Two unequal rooms joined by three doors

The hard box 0 < x < 10, 0 < y < 6 has a thin hard wall at x = 8, open for 0 < y < 1, 2 < y < 3 and 4 < y < 5. Bound the lowest levels of the continuum −∇².

Bounds, including those on the lowest level's shift, are rounded outwards (lower ones down, upper ones up). Gaps, percentages and the shift come from the printed numbers.

Without the wall, the first levels are 17π²/450 = 0.3729 and 61π²/900 = 0.6689. With the doors shut, the first is 25π²/576 = 0.4283682. At energy E, the mode sin qy with q = mπ/6 has κ = √(q² − E), and with unit value at the wall and zero at both ends, its slope drops there by D = κ(coth 8κ + coth 2κ).

Weinstein's method lowers the levels by relaxing ψ = 0 on the wall to the single condition ∫gψ dy = 0. Take g = 5 on (1, 1.25), 4 on (1.25, 1.75), 11 on (1.75, 2), 12 on (3, 3.25), 6 on (3.25, 3.75), 10 on (3.75, 4), 7 on (5, 5.25) and 1 on (5.25, 6), so that G = ∫g sin qy dy = [5 cos(q) − cos(5q/4) + 7 cos(7q/4) − 11 cos(2q) + 12 cos(3q) − 6 cos(13q/4) + 4 cos(15q/4) − 10 cos(4q) + 7 cos(5q) − 6 cos(21q/4) − cos(6q)]/q. At E = 0.423:

m | κ | D | G | G²/D ≤
1 | 0.3858035i | −6.590 | 13.429 | −27.36
2 | 0.8207 | 1.705 | 0.147 | 0.02
3 | 1.430 | 2.869 | −0.248 | 0.03
4 | 1.991 | 3.983 | 2.439 | 1.50
5 | 2.536 | 5.072 | −0.011 | 0.01
6 | 3.0735 | 6.147 | −9.2404 | 13.90
7 | 3.607 | 7.214 | 0.145 | 0.01
8 | 4.138 | 8.276 | 4.178 | 2.11
9 | 4.6673 | 9.335 | −0.015 | 0.01
10 | 5.195 | 10.39 | 0.840 | 0.07

The later terms add at most 5.36, for a total of at most −4.34. A negative total means that the constraint removes the one level below E, so λ₁ ≥ 0.423. From above, let ψ solve −∇²ψ = Eψ in each room. Across the doors it is piecewise linear, with 0 at the ends and 1 at 0.5, 6 at 2.5 and 4 at 4.5. Its transform is F = [4 sin(q/2) − 2 sin(q) − 12 sin(2q) + 24 sin(5q/2) − 12 sin(3q) − 8 sin(4q) + 16 sin(9q/2) − 8 sin(5q)]/q². At E = 0.426:

m | κ | D | F | F²D ≤
1 | 0.389672i | −15.694 | 4.4161 | −306.0
2 | 0.8189 | 1.702 | −0.244 | 0.2
3 | 1.429 | 2.867 | −0.336 | 0.4
4 | 1.9901 | 3.982 | −1.974 | 15.6
5 | 2.5353 | 5.071 | −0.134 | 0.1
6 | 3.073 | 6.146 | 4.458 | 122.2
7 | 3.6066 | 7.213 | −0.116 | 0.1
8 | 4.1376 | 8.275 | −1.481 | 18.2
9 | 4.667 | 9.334 | −0.217 | 0.5
10 | 5.195 | 10.39 | −0.136 | 0.2

The later terms add at most 95.5, for a total of at most −53. This has the sign of ∫|∇ψ|² − Eψ², so λ₁ ≤ 0.426. With several functions of each kind the sums become matrices, whose negative eigenvalues count the levels. The first row below starts afresh, with a constant g on each piece of wall and a single hat function in each door, and later rows subdivide these, most finely near the wall's tips.

functions g, ψ | λ₁ | λ₂ | λ₃ | λ₄ | λ₁'s gap/shift | time
3, 3 | 0.4229 to 0.4256 | 0.867 to 0.880 | 1.243 to 1.248 | 1.596 to 1.632 | 66% | 0.2 s
11, 8 | 0.4238 to 0.4249 | 0.8716 to 0.8762 | 1.245 to 1.248 | 1.609 to 1.624 | 27% | 0.2 s
22, 19 | 0.42416 to 0.42443 | 0.8731 to 0.8744 | 1.246 to 1.247 | 1.614 to 1.619 | 6.6% | 0.4 s
49, 46 | 0.424282 to 0.424303 | 0.8736 to 0.8738 | 1.246 to 1.247 | 1.616 to 1.617 | 0.52% | 0.6 s

The shift of λ₁ from the shut room is 0.004065 to 0.004087, and the table divides by the first. That is 7.3% of what removing the wall would give, with 50% of it open.